Handy–Bessis bounds for the triple well x⁸ − 2x⁶ + 0.5x⁴ + x²

A particle on the whole line has H = p² + V, with V = x⁸ − 2x⁶ + 0.5x⁴ + x² and ħ = 2m = 1. V has a local minimum of 0 at x = 0; local minima of 0.500 at x ≈ ±1.00; local maxima of 0.506 at x ≈ ±0.899. Bound the lowest level, E₀.

Bounds, including derived ones, are rounded outwards (lower ones down, upper ones up). Widths come from the printed numbers.

The lowest state has no node, so μₜ = ∫xᵗψ dx are the moments of a positive measure. For a test function h, (H − E)h = R with
  R = −h″ + (x⁸ − 2x⁶ + 0.5x⁴ + x² − E)h.
At E = E₀, ∫Rψ dx = 0. Taking h = xᵗ for even t gives
  μₜ₊₈ − 2μₜ₊₆ + 0.5μₜ₊₄ + μₜ₊₂ − Eμₜ − t(t − 1)μₜ₋₂ = 0
With μ₀ = 1, in terms of E, μ₂, μ₄ and μ₆,
  μ₈ = E − μ₂ − 0.5μ₄ + 2μ₆
  μ₁₀ = 2 + 2E − 2μ₂ + Eμ₂ − 2μ₄ + 3.5μ₆
  μ₁₂ = 4 + 3.5E + 8.5μ₂ + 2Eμ₂ − 3.75μ₄ + Eμ₄ + 5μ₆
  μ₁₄ = 7 + 5E + 19μ₂ + 3.5Eμ₂ + 24μ₄ + 2Eμ₄ + 6.25μ₆ + Eμ₆
  μ₁₆ = 10 + 6.25E + E² + 35.75μ₂ + 4Eμ₂ + 51.875μ₄ + 3Eμ₄ + 62.5μ₆ + 4Eμ₆

Their Hankel matrix must be positive. For instance,
  μ₄μ₈ − μ₆² = Eμ₄ − μ₂μ₄ − 0.5μ₄² + 2μ₄μ₆ − μ₆² ≥ 0
  μ₆μ₁₀ − μ₈² = −E² + 2Eμ₂ + Eμ₄ + 2μ₆ − 2Eμ₆ − μ₂² − μ₂μ₄ + 2μ₂μ₆ + Eμ₂μ₆ − 0.25μ₄² − 0.5μ₆² ≥ 0
Where that fails, some h has R > 0, which the integral above forbids at E₀. At E = 0.8,
  h = x⁴ − 9x² + 21
  h″ = 12x² − 18
  R = x¹² − 11x¹⁰ + 39.5x⁸ − 45.5x⁶ + 0.7x⁴ + 16.2x² + 1.2
R is positive, with minimum 0.28 at x ≈ ±1.14. As h > 0 too, the local energy E + R/h exceeds E, and E₀ > 0.8 (Barta).
At E = 1.4,
  h = x⁶ − 20x⁴ + 130x² − 220
  h″ = 30x⁴ − 240x² + 260
  R = x¹⁴ − 22x¹² + 170.5x¹⁰ − 489x⁸ + 483.6x⁶ + 18x⁴ − 162x² + 48
R is positive, with minimum 5.7 at x ≈ ±0.667. Here h changes sign at x ≈ ±1.61. Kept only where h < 0, so that hR < 0, the test function is a trial state of energy below E, so E₀ < 1.4.
The table has the best bounds found as more moments are used, each with an exactly checked h. Diagonalization guides the search for E. The interval's width is relative to the first excitation energy, E₁ − E₀ ≈ 2.80.

moments up to | largest parity block | E₀ | width | seconds
x⁸ | 3 | ≥ −0.1 | — | 0.02
x¹⁰ | 3 | ≥ −0.1 | — | 0.02
x¹² | 4 | ≥ 0.86 | — | 0.02
x¹⁴ | 4 | [0.89, 1.31] | 0.15 | 0.02
x¹⁶ | 5 | [1.01, 1.31] | 0.11 | 0.02
x²⁰ | 6 | [1.05, 1.156] | 0.038 | 0.03
x²⁴ | 7 | [1.110, 1.122] | 0.0043 | 0.04
x²⁸ | 8 | [1.1146, 1.1173] | 9.6×10⁻⁴ | 0.04
x³² | 9 | [1.11567, 1.11619] | 1.9×10⁻⁴ | 0.05
x⁴⁰ | 11 | [1.115976, 1.1159974] | 7.6×10⁻⁶ | 0.09

Any positive factor may multiply both the measure and the test function, which changes the recursion. With moments up to x¹⁶, and factors scaled to the diagonalized state's size:

factor | E₀ | width
exp(−0.3x²) | [1.04, 1.32] | 0.10
exp(−0.7x²) | [0.97, 1.25] | 0.10
exp(−2x²) | [1.00, 1.33] | 0.12
exp(−0.2x⁴) | [1.109, 1.27] | 0.058
exp(−0.4x⁴) | [1.067, 1.26] | 0.069
exp(−x⁴) | ≤ 1.8 | —

With the factor exp(−0.2x⁴),
  R = −h″ + 1.6x³h′ + (x⁸ − 2.64x⁶ + 0.5x⁴ + 3.4x² − E)h
  μₜ₊₈ − 2.64μₜ₊₆ + 0.5μₜ₊₄ + 0.2(8t + 17)μₜ₊₂ − Eμₜ − t(t − 1)μₜ₋₂ = 0
At E = 1.106,
  h = x⁸ − 8.8x⁶ + 25.8x⁴ − 43.4x² + 78.4
  h′ = 8x⁷ − 52.8x⁵ + 103.2x³ − 86.8x
  h″ = 56x⁶ − 264x⁴ + 309.6x² − 86.8
  R = x¹⁶ − 11.44x¹⁴ + 49.532x¹² − 99.712x¹⁰ + 90.37x⁸ − 22.1032x⁶ − 11.7748x⁴ + 4.9604x² + 0.0896
R is positive, with minimum 0.018 at x ≈ ±0.774. Also h > 0, so E₀ > 1.106.
At E = 1.127,
  h = x¹⁰ − 20x⁸ + 140x⁶ − 386x⁴ + 645x² − 1146
  h′ = 10x⁹ − 160x⁷ + 840x⁵ − 1544x³ + 1290x
  h″ = 90x⁸ − 1120x⁶ + 4200x⁴ − 4632x² + 1290
  R = x¹⁸ − 22.64x¹⁶ + 193.3x¹⁴ − 746.2x¹² + 1408.913x¹⁰ − 1289.26x⁸ + 527.36x⁶ − 80.978x⁴ + 8.685x² + 1.542
R is positive, with minimum 0.81 at x ≈ ±0.950. Here h changes sign at x ≈ ±1.93, so E₀ < 1.127.

moments up to | E₀ with this factor | width | seconds
x⁸ | ≥ −0.1 | — | 0.01
x¹⁰ | [−0.1, 2.1] | 0.79 | 0.02
x¹² | [0.65, 2.1] | 0.52 | 0.02
x¹⁴ | [0.65, 1.27] | 0.22 | 0.02
x¹⁶ | [1.109, 1.27] | 0.058 | 0.03
x²⁰ | [1.1132, 1.124] | 0.0039 | 0.03
x²⁴ | [1.1139, 1.1169] | 0.0011 | 0.04
x²⁸ | [1.115954, 1.11607] | 4.1×10⁻⁵ | 0.05
x³² | [1.115957, 1.116001] | 1.6×10⁻⁵ | 0.06
x⁴⁰ | [1.11599332, 1.11599375] | 1.5×10⁻⁷ | 0.1

E₀ is concave in the coefficient of x⁴ in V, with slope ⟨x⁴⟩. The same method gives E₀ ≥ 1.0842362 at 0.4 and E₀ ≥ 1.1465566 at 0.6. The chords to E₀ ≤ 1.11599375 at 0.5 put ⟨x⁴⟩ in [0.305, 0.318], and diagonalization gives 0.311.

Let E* be the lowest level for odd states. With test functions x exp(−0.2x⁴) h,
  R = −h″ + (1.6x³ − 2x⁻¹)h′ + (x⁸ − 2.64x⁶ + 0.5x⁴ + 5x² − E)h
  μₜ₊₈ − 2.64μₜ₊₆ + 0.5μₜ₊₄ + 0.2(8t + 25)μₜ₊₂ − Eμₜ − t(t + 1)μₜ₋₂ = 0
  μ₈ = E − 5μ₂ − 0.5μ₄ + 2.64μ₆
  μ₁₀ = (7500 + 3300E − 16500μ₂ + 1250Eμ₂ − 11900μ₄ + 8087μ₆)/1250
  μ₁₂ = (990000 + 404350E − 771750μ₂ + 165000Eμ₂ − 1555175μ₄ + 62500Eμ₄ + 272484μ₆)/62500
At E = 3.83,
  h = x⁸ − 8x⁶ + 23.6x⁴ − 43x² + 67
  h′ = 8x⁷ − 48x⁵ + 94.4x³ − 86x
  h″ = 56x⁶ − 240x⁴ + 283.2x² − 86
  R = x¹⁶ − 10.64x¹⁴ + 45.22x¹² − 91.504x¹⁰ + 71.69x⁸ + 29.3x⁶ − 73.488x⁴ + 27.69x² + 1.39
R is positive, with minimum 0.52 at x ≈ ±0.950. Also h > 0, so E* > 3.83.
At E = 3.94,
  h = x¹⁰ − 16x⁸ + 93x⁶ − 247x⁴ + 439x² − 675
  h′ = 10x⁹ − 128x⁷ + 558x⁵ − 988x³ + 878x
  h″ = 90x⁸ − 896x⁶ + 2790x⁴ − 2964x² + 878
  R = x¹⁸ − 18.64x¹⁶ + 135.74x¹⁴ − 479.52x¹² + 848.84x¹⁰ − 646.62x⁸ − 28.72x⁶ + 329.48x⁴ − 164.66x² + 25.5
R is positive, with minimum 0.88 at x ≈ ±0.618. Here h changes sign at x ≈ ±1.98, so E* < 3.94.
Moments up to x⁴⁰ put E* in [3.9119377, 3.91193884], and E* − E₀ in [2.79594395, 2.79594552].